A moment bootstrap for the infinite-U Hubbard model on the decorated honeycomb lattice at n = 2/5

Spin-½ electrons move on an infinite two-dimensional lattice with sites A, B, C, D and E in each cell, and the operators c are projected so that no site is doubly occupied. Each cell's bonds, with the far end's cell offset in brackets, are A–C, B–C, B–D, B–E, D–A(1,0), E–A(0,1). Coordination numbers are 3 for A and B, and 2 for C, D and E.

  H = −Σ_bonds t T_ij,

with T_ij = Σ_σ (c†_iσ c_jσ + h.c.) and n_i = n_i↑ + n_i↓. Here t = 1. There are n = 2/5 electrons per site, or 2 per cell, and e is the ground-state energy per site. Which families of operators raise the lower bound on e most?

Bounds on e are rounded outwards (lower ones down, upper ones up). Gaps and percentages come from the rounded bounds.

For any operators O_a, the matrix ⟨O_a† O_b⟩ is positive semidefinite. The expectation values (moments) of a ground state averaged over the symmetries of H obey this. So the least energy of all symmetric moments that do, and that have the given density, is a lower bound, which a sum of squares certifies. Sites are named by position, so B10 is site B of cell (1,0). The equations of motion
  [c↑(A11), H] = −[c↑(D01) + c↑(E10) + c↑(C11)] + 0.5 n(A11) [c↑(D01) + c↑(E10) + c↑(C11)] − (S(A11)·σ [c(D01) + c(E10) + c(C11)])↑,
  [c↑(C00), H] = −[c↑(A00) + c↑(B00)] + 0.5 n(C00) [c↑(A00) + c↑(B00)] − (S(C00)·σ [c(A00) + c(B00)])↑
suggest which O to try, with S_i the spin at i and σ the Pauli matrices.

Positive density matrices on single bonds, kept throughout, give e ≥ −0.9798. At that optimum the amplitudes g = ⟨c†_i↑ c_j↑⟩ around site A have Σg² = 3 × 0.204² ≈ 0.125, within Pauli's limit ⟨n↑⟩(1 − ⟨n↑⟩) = 0.24999 × 0.75001 ≈ 0.187. Operators are taken from windows: those of radius 0 to 4, counted in bonds, around the sites A00 C00 hold 2, 5, 9, 15 and 23 sites. Taking as O every c_i and c†_i in the largest window gives −0.8145. That optimum has Σg² = 3 × 0.1697² ≈ 0.086. The site is empty, spin up or spin down with probabilities 0.519, 0.2405 and 0.2405, and Cauchy–Schwarz limits Σg² to 0.519 × 0.2405 ≈ 0.125. With windows of radius 0, 1, 2, 3 and 4 this bound is −0.9798, −0.8893, −0.8361, −0.8221 and −0.8145.

Upper bounds come from trial states. Uncorrelated sites, filled at random, have energy 0. A Fermi sea with one fixed spin direction on each site (a net spin of 0.20 per site) gives e ≤ −0.6542. Separate strips holding 17/18 of the bonds, in matrix-product states of bond dimension 50, give e ≤ −0.6357. A gap is the distance from a lower bound to −0.6542, relative to the energy 0.6542 gained over the uncorrelated sites.

Each round now tries every remaining family and keeps the best. One-site operators fill the window of radius 4, and the others that of radius 3, which has 14 bonds. Here a pair i, j is a bond; a triple i, j, k is any three connected sites; l is two bonds from i; ñ_i = n_i − 2/3. Adjoints and all spin components are included. The 5-site ρ is the density matrix of the sites A00 B00 C00 D00 E00. A ground state also has ⟨[H, O]⟩ = 0, which is tried for number-conserving O of low degree whose equation needs no new moments. Trials above a size limit were skipped. Each entry is the rise of the rounded lower bound, in percent of the distance 0.1603 from −0.8145 to the upper bound, and 0 stands for anything under 0.05.
family | new moments at first | round 1 | round 2 | round 3 | round 4 | round 5 | round 6
{n_i, S_i, c†_i c_j} | 178 | 62.6 | kept | kept | kept | kept | kept
c_i c_j | 34 | 0 | 0 | 0 | 0 | 0 | 0
ñ_i c_j | 118 | 29.2 | 0.1 | 0.1 | 0.1 | 0.4 | not tried
S_i c_j | 172 | 60.3 | 0.5 | 0.4 | 0.7 | kept | kept
S_i S_j | 49 | 0 | 0 | 0.2 | 0.6 | 0.6 | 0.1
c†_i c_j c_k | 1053 | 45.1 | 4.7 | 2.4 | not tried | not tried | not tried
ñ_i ñ_j c_k | 329 | 0 | 0 | 0.1 | 0.2 | 0.2 | not tried
c_i c_j c_k | 136 | 0 | 0 | 0 | 0 | 0 | 0
c†_i c_l | 92 | 0 | 4.9 | 3.3 | kept | kept | kept
S_i c_l | 244 | 14.1 | 0 | 0.1 | 0.3 | 1.8 | kept
5-site ρ | 292 | 57.5 | 7.2 | kept | kept | kept | kept
⟨[H, O]⟩ = 0 | 0 | no equations | 0 | 0.2 | 0.1 | 0.1 | 0.1
Once {n_i, S_i, c†_i c_j} is in, the gain from c†_i c_l grows from 0% to 4.9%. Once S_i c_j is in, the gain from S_i c_l grows from 0.3% to 1.8%. Most of what S_i c_j offered in round 1 is also supplied by {n_i, S_i, c†_i c_j}. Most of what 5-site ρ offered in round 1 is also supplied by {n_i, S_i, c†_i c_j}.

In the ladder each row adds to those above it. The last columns are some uncertified means at one optimum. Sums and limits use their unrounded values.
added | moments | largest matrix | seconds for this solve alone | lower bound | gap | T_ij | S_i·S_j | Σg² | its Cauchy–Schwarz limit
bonds only | 5 | 2 | <0.1 | −0.9798 | 50% | 0.817 | 0.000 | 0.125 | 0.125
c_i | 31 | 23 | <0.1 | −0.8145 | 25% | 0.679 | −0.011 | 0.086 | 0.125
{n_i, S_i, c†_i c_j} | 209 | 52 | 0.2 | −0.7141 | 9.2% | 0.595 | −0.009 | 0.066 | 0.124
5-site ρ | 479 | 52 | 0.7 | −0.7025 | 7.4% | 0.585 | −0.036 | 0.064 | 0.125
c†_i c_l | 743 | 86 | 1 | −0.6972 | 6.6% | 0.581 | −0.039 | 0.063 | 0.125
S_i c_j | 893 | 86 | 1 | −0.6961 | 6.4% | 0.580 | −0.030 | 0.063 | 0.125
S_i c_l | 1315 | 86 | 3 | −0.6932 | 6.0% | 0.578 | −0.026 | 0.063 | 0.125
S_i S_j | 1478 | 100 | 3 | −0.6930 | 5.9% | 0.577 | −0.027 | 0.063 | 0.125

From the bound −0.6930 after round 6, leaving out 5-site ρ costs 0.0052; c_i costs 0.0029; S_i c_j costs 0.0028; S_i c_l costs 0.0022; {n_i, S_i, c†_i c_j} costs 0.0021; c†_i c_l costs 0.0017; S_i S_j costs 0.0002.

Result: −0.6930 ≤ e ≤ −0.6542, a gap of 5.9%.